Is the CCSD density matrix that of any state? CH₂N₂O₂ (SMILES N=C[N+](=O)[O-]) with its N1–C–N2–O1 dihedral at 100°, (6e, 5o)

The model geometry is planar Cs, with these bond lengths in Å: C–N1 1.23; C–N2 1.49; N2–O1 1.21; N2–O2 1.21; N1–H1 1.02; C–H2 1.08. Angles: N1–C–N2 123°, O1–N2–C 117°, O2–N2–C 116°, H2–C–N2 113°, H1–N1–C 115°. Dihedrals: N1–C–N2–O1 180°, H1–N1–C–N2 0°. From there the two halves turn rigidly about C–N2, until the dihedral N1–C–N2–O1 is 100°. H is the Coulomb Hamiltonian of 6 electrons in the 5 natural orbitals of a singlet CASSCF/6-31G solution, with 16 inner orbitals kept full. This finite model is defined by its integrals in double precision, and its lower bounds say nothing about the continuum.

Orbitals (main atomic weights):
1: π(N–O); N2 2p 61%, O2 2p 20%
2: π(C–N1); N1 2p 52%, C 2p 47%
3: nonbonding; O1 2p 50%, O2 2p 50%
4: π*(N–O); O 2p 59%, N2 2p 37%
5: π*(C–N1); C 2p 51%, N1 2p 47%

The determinant Φ with occupations |22200⟩ lies at −297.3076 hartree. E is H's lowest singlet eigenvalue, in millihartree (mEh) from there, and −E will be called the correlation energy. Which positivity conditions do the CCSD moments break, and does that take the CCSD energy below E?

Energy bounds are rounded outwards (lower ones down, upper ones up), and the Hartree–Fock, MP2, CCSD and CCSD(T) energies towards E. The bounds' gaps, and the percentages that follow, come from the printed numbers, and are rounded up where marked ≤.

⟨H⟩ is linear in the one- and two-electron density matrices (the moments), so its minimum under conditions that every state obeys is a lower bound, here certified in interval arithmetic. The minimizing moments are called the optimum. With annihilators a, occupations n = a†a and their total N, ⟨B†B⟩ ≥ 0 for any linear combination B of monomials aa (D), a†a† (Q) or a†a (G). For aaa (T1) or a†aa (T2), the three-electron terms cancel in ⟨B†B + BB†⟩ ≥ 0. The moments are spin-invariant, and obey the sum rules ⟨X(N − 6)⟩ = ⟨XS_z⟩ = 0 for X = 1 or a†a.

Full CI (50 singlet functions) gives a state Ψ with the leading weights |22200⟩ 0.8755, |22020⟩ 0.0726, |20202⟩ 0.0416, |02220⟩ 0.0055, |20022⟩ 0.0034, |20211⟩ 0.0006. Ψ proves E ≤ −103.586 and is numerically exact, so a lower bound's gap to that is its own slack. MP2, CCSD (iterated from the CISD amplitudes) and CCSD(T) are floating-point values for the same H, on the restricted Hartree–Fock solution that Φ relaxes to. Its HOMO–LUMO gap is 0.56 hartree. In mEh from Φ, it lies at −4.024, MP2 at −63.279, CCSD at −103.581 and CCSD(T) at −103.627.

The CCSD moments are symmetrized matrix elements between its left (Λ) and right states. They obey the sum rules and give its energy, but since the two states differ, squares need not be positive. Like the optima, they are uncertified. In this selection, n with no arrow counts both spins.
rounded mean of | Ψ | CCSD | DQG+T1+T2 | DQG
n₁ | 1.988 | 1.988 | 1.988 | 1.988
n₂ | 1.908 | 1.908 | 1.908 | 1.908
n₃ | 1.847 | 1.847 | 1.847 | 1.847
n₄ | 0.165 | 0.165 | 0.165 | 0.165
n₅ | 0.092 | 0.092 | 0.092 | 0.093
a†₄↑a†₄↓a₃↓a₃↑ | −0.264 | −0.264 | −0.264 | −0.264
a†₅↑a†₅↓a₂↓a₂↑ | −0.208 | −0.208 | −0.208 | −0.208
a†₄↑a†₄↓a₁↓a₁↑ | −0.073 | −0.073 | −0.073 | −0.073

An eigenvalue is the least value of a condition's mean square over B with coefficients of norm 1. For the CCSD moments:
condition | eigenvalue | its operator B
D | −0.00013 | 0.72 a₅↓a₅↑ + 0.46 a₅↓a₄↑ − 0.46 a₅↑a₄↓ + 0.16 a₅↓a₂↑ − 0.16 a₅↑a₂↓ + …
Q | −0.00006 | 0.75 a†₂↑a†₂↓ + 0.31 a†₂↑a†₃↓ − 0.31 a†₂↓a†₃↑ − 0.27 a†₂↑a†₅↓ + 0.27 a†₂↓a†₅↑ + …
G | −0.00018 | 0.51 a†₁↑a₄↑ + 0.51 a†₁↓a₄↓ + 0.45 a†₂↑a₅↑ + 0.45 a†₂↓a₅↓ + 0.16 a†₂↑a₄↑ + …
T1 | −0.00011 | 0.69 a₅↑a₄↓a₁↑ − 0.48 a₄↓a₄↑a₁↑ − 0.36 a₅↓a₄↑a₁↑ − 0.33 a₅↑a₄↑a₁↓ − 0.15 a₃↓a₃↑a₁↑ + …
T2 | −0.00084 | 0.49 n₄↓a₄↑ − 0.39 n₅↓a₅↑ + 0.27 a†₄↓a₃↓a₃↑ − 0.26 n₃↑a₄↑ − 0.26 n₃↓a₄↑ + …

CCSD violates D, for example on orbitals 1 [π(N–O)], 2 [π(C–N1)], 4 [π*(N–O)] and 5 [π*(C–N1)]. Take B₁ = a₂↑a₁↑, B₂ = a₅↑a₁↑ and B₃ = a₅↑a₄↑.
rounded mean of | Ψ | CCSD
B₁†B₁ = n₁↑n₂↑ | 0.94846 | 0.94808
B₂†B₂ = n₁↑n₅↑ | 0.04550 | 0.04591
B₃†B₃ = n₄↑n₅↑ | 0.00375 | 0.00002
B₁†B₂ = n₁↑a†₂↑a₅↑ | −0.00005 | 0.00059
B₁†B₃ = a†₁↑a†₂↑a₅↑a₄↑ | 0.00555 | 0.00488
B₂†B₃ = n₅↑a†₁↑a₄↑ | 0.00014 | 0.00110
For B = B₁ + 3B₂ − 113B₃, the last column gives ⟨B†B⟩ = 0.94808 + 9×0.04591 + 12769×0.00002 + 6×0.00059 − 226×0.00488 − 678×0.00110 = −0.22849, against 47.89219 in Ψ.

CCSD violates Q, for example on orbitals 1 [π(N–O)], 2 [π(C–N1)] and 4 [π*(N–O)]. Take B₁ = a†₂↓a†₄↑ and B₂ = a†₁↑a†₂↓.
rounded mean of | Ψ | CCSD
B₁†B₁ = (1−n₂↓)(1−n₄↑) = 1 − n₂↓ − n₄↑ + n₂↓n₄↑ | 0.041911 | 0.045739
B₂†B₂ = (1−n₁↑)(1−n₂↓) = 1 − n₁↑ − n₂↓ + n₁↑n₂↓ | 0.000308 | 0.000014
B₁†B₂ = (1 − n₂↓)a†₁↑a₄↑ | 0.000144 | 0.001096
In the last column the cross term's size exceeds the Cauchy–Schwarz limit √(0.045739×0.000014) = 0.000800. For B = B₁ − 30B₂, ⟨B†B⟩ = 0.045739 + 900×0.000014 − 60×0.001096 = −0.007421, against 0.310471 in Ψ.

CCSD violates G, for example on orbitals 1 [π(N–O)], 4 [π*(N–O)] and 5 [π*(C–N1)]. Take B₁ = a†₄↑a₅↓, B₂ = a†₁↑a₄↓ and B₃ = a†₁↑a₅↓.
rounded mean of | Ψ | CCSD
B₁†B₁ = (1−n₄↑)n₅↓ = n₅↓ − n₄↑n₅↓ | 0.041659 | 0.045472
B₂†B₂ = (1−n₁↑)n₄↓ = n₄↓ − n₁↑n₄↓ | 0.005793 | 0.005780
B₃†B₃ = (1−n₁↑)n₅↓ = n₅↓ − n₁↑n₅↓ | 0.000342 | 0.000048
B₁†B₂ = a†₅↓a₄↑a†₁↑a₄↓ = −a†₁↑a†₅↓a₄↓a₄↑ | −0.000091 | 0.000061
B₁†B₃ = −n₅↓a†₁↑a₄↑ | −0.000151 | −0.001091
B₂†B₃ = (1 − n₁↑)a†₄↓a₅↓ | 0.000418 | 0.000433
For B = B₁ − 2B₂ + 30B₃, the last column gives ⟨B†B⟩ = 0.045472 + 4×0.005780 + 900×0.000048 − 4×0.000061 − 60×0.001091 − 120×0.000433 = −0.005872, against 0.313775 in Ψ.

CCSD violates T1, for example on orbitals 1 [π(N–O)], 2 [π(C–N1)], 3 [nonbonding], 4 [π*(N–O)] and 5 [π*(C–N1)]. Take B₁ = a₃↓a₂↑a₁↑, B₂ = a₅↑a₃↓a₁↑ and B₃ = a₅↑a₄↑a₃↓ (braces are anticommutators).
rounded mean of | Ψ | CCSD
{B₁†, B₁} = n₁↑n₂↑n₃↓ + (1−n₁↑)(1−n₂↑)(1−n₃↓) = 1 − n₁↑ − n₂↑ − n₃↓ + n₁↑n₂↑ + n₁↑n₃↓ + n₂↑n₃↓ | 0.87560 | 0.87179
{B₂†, B₂} = n₁↑n₃↓n₅↑ + (1−n₁↑)(1−n₃↓)(1−n₅↑) | 0.04191 | 0.04574
{B₃†, B₃} = n₃↓n₄↑n₅↑ + (1−n₃↓)(1−n₄↑)(1−n₅↑) | 0.00031 | 0.00002
{B₁†, B₂} = −[n₁↑n₃↓ − (1−n₁↑)(1−n₃↓)]a†₂↑a₅↑ = (1 − n₁↑ − n₃↓)a†₂↑a₅↑ | −0.00072 | −0.00045
{B₁†, B₃} = [n₃↓ + (1−n₃↓)]a†₁↑a†₂↑a₅↑a₄↑ = a†₁↑a†₂↑a₅↑a₄↑ | 0.00555 | 0.00488
{B₂†, B₃} = −[n₃↓n₅↑ − (1−n₃↓)(1−n₅↑)]a†₁↑a₄↑ = (1 − n₃↓ − n₅↑)a†₁↑a₄↑ | −0.00014 | −0.00110
For B = B₁ − 3B₂ − 105B₃, the last column gives ⟨B†B + BB†⟩ = 0.87179 + 9×0.04574 + 11025×0.00002 + 6×0.00045 − 210×0.00488 − 630×0.00110 = −0.21115, against 3.42116 in Ψ.

CCSD violates T2, for example on orbitals 1 [π(N–O)], 2 [π(C–N1)], 4 [π*(N–O)] and 5 [π*(C–N1)]. Take B₁ = a†₁↓a₄↑a₂↑, B₂ = a†₄↓a₅↑a₁↑ and B₃ = a†₄↓a₅↑a₄↑, with {B₁†, B₂} = 0.
rounded mean of | Ψ | CCSD
{B₁†, B₁} = (1−n₁↓)n₂↑n₄↑ + n₁↓(1−n₂↑)(1−n₄↑) = n₁↓ − n₁↓n₂↑ − n₁↓n₄↑ + n₂↑n₄↑ | 0.047388 | 0.051501
{B₂†, B₂} = n₁↑(1−n₄↓)n₅↑ + (1−n₁↑)n₄↓(1−n₅↑) | 0.047106 | 0.051201
{B₃†, B₃} = n₄↑(1−n₄↓)n₅↑ + (1−n₄↑)n₄↓(1−n₅↑) | 0.000074 | 0.000055
{B₁†, B₃} = −[n₄↑ + (1−n₄↑)]a†₂↑a†₄↓a₅↑a₁↓ = −a†₂↑a†₄↓a₅↑a₁↓ | −0.001618 | −0.001506
{B₂†, B₃} = [(1−n₄↓)n₅↑ − n₄↓(1−n₅↑)]a†₁↑a₄↑ = −(n₄↓ − n₅↑)a†₁↑a₄↑ | 0.000163 | 0.001079
For B = B₁ − B₂ + 33B₃, the last column gives ⟨B†B + BB†⟩ = 0.051501 + 0.051201 + 1089×0.000055 − 66×0.001506 − 66×0.001079 = −0.008013, against 0.057534 in Ψ.

The lower bounds L are:
conditions | L | gap over −E | seconds
DQ | −116.970 | 13% | 0.07
DQG | −103.759 | 0.17% | 0.1
DQG+T1 | −103.662 | 0.073% | 0.2
DQG+T1+T2 | −103.588 | ≤ 0.0020% | 0.8
Each comes with an identity ⟨H⟩ − L = a sum of squares, which holds for any moments that obey the sum rules. Split by condition, the certificates found give, in mEh:
certificate | moments | D | Q | G | T1 | T2 | rounding | ⟨H⟩ − L
DQ | Ψ | 1.463 | 11.920 | – | – | – | 0.001 | 13.384
DQ | CCSD | 1.439 | 11.951 | – | – | – | −0.001 | 13.389
DQG | Ψ | 0.002 | 0.058 | 0.113 | – | – | 0.000 | 0.173
DQG | CCSD | 0.002 | 0.042 | 0.135 | – | – | −0.001 | 0.178
DQG+T1 | Ψ | 0.000 | 0.007 | 0.036 | 0.031 | – | 0.002 | 0.076
DQG+T1 | CCSD | 0.000 | 0.010 | 0.047 | 0.023 | – | 0.001 | 0.081
DQG+T1+T2 | Ψ | 0.000 | 0.000 | 0.000 | 0.000 | 0.001 | 0.001 | 0.002
DQG+T1+T2 | CCSD | 0.000 | 0.006 | 0.001 | 0.002 | −0.001 | −0.001 | 0.007

CCSD is at least 0.005 mEh above E (about 0.0048% of −E), although no state has its moments. Only DQG+T1+T2 shows that CCSD(T) is below E, and puts it at least 0.039 mEh below (about 0.038% of −E). MP2 is at least 40.307 mEh above E (about 39% of −E).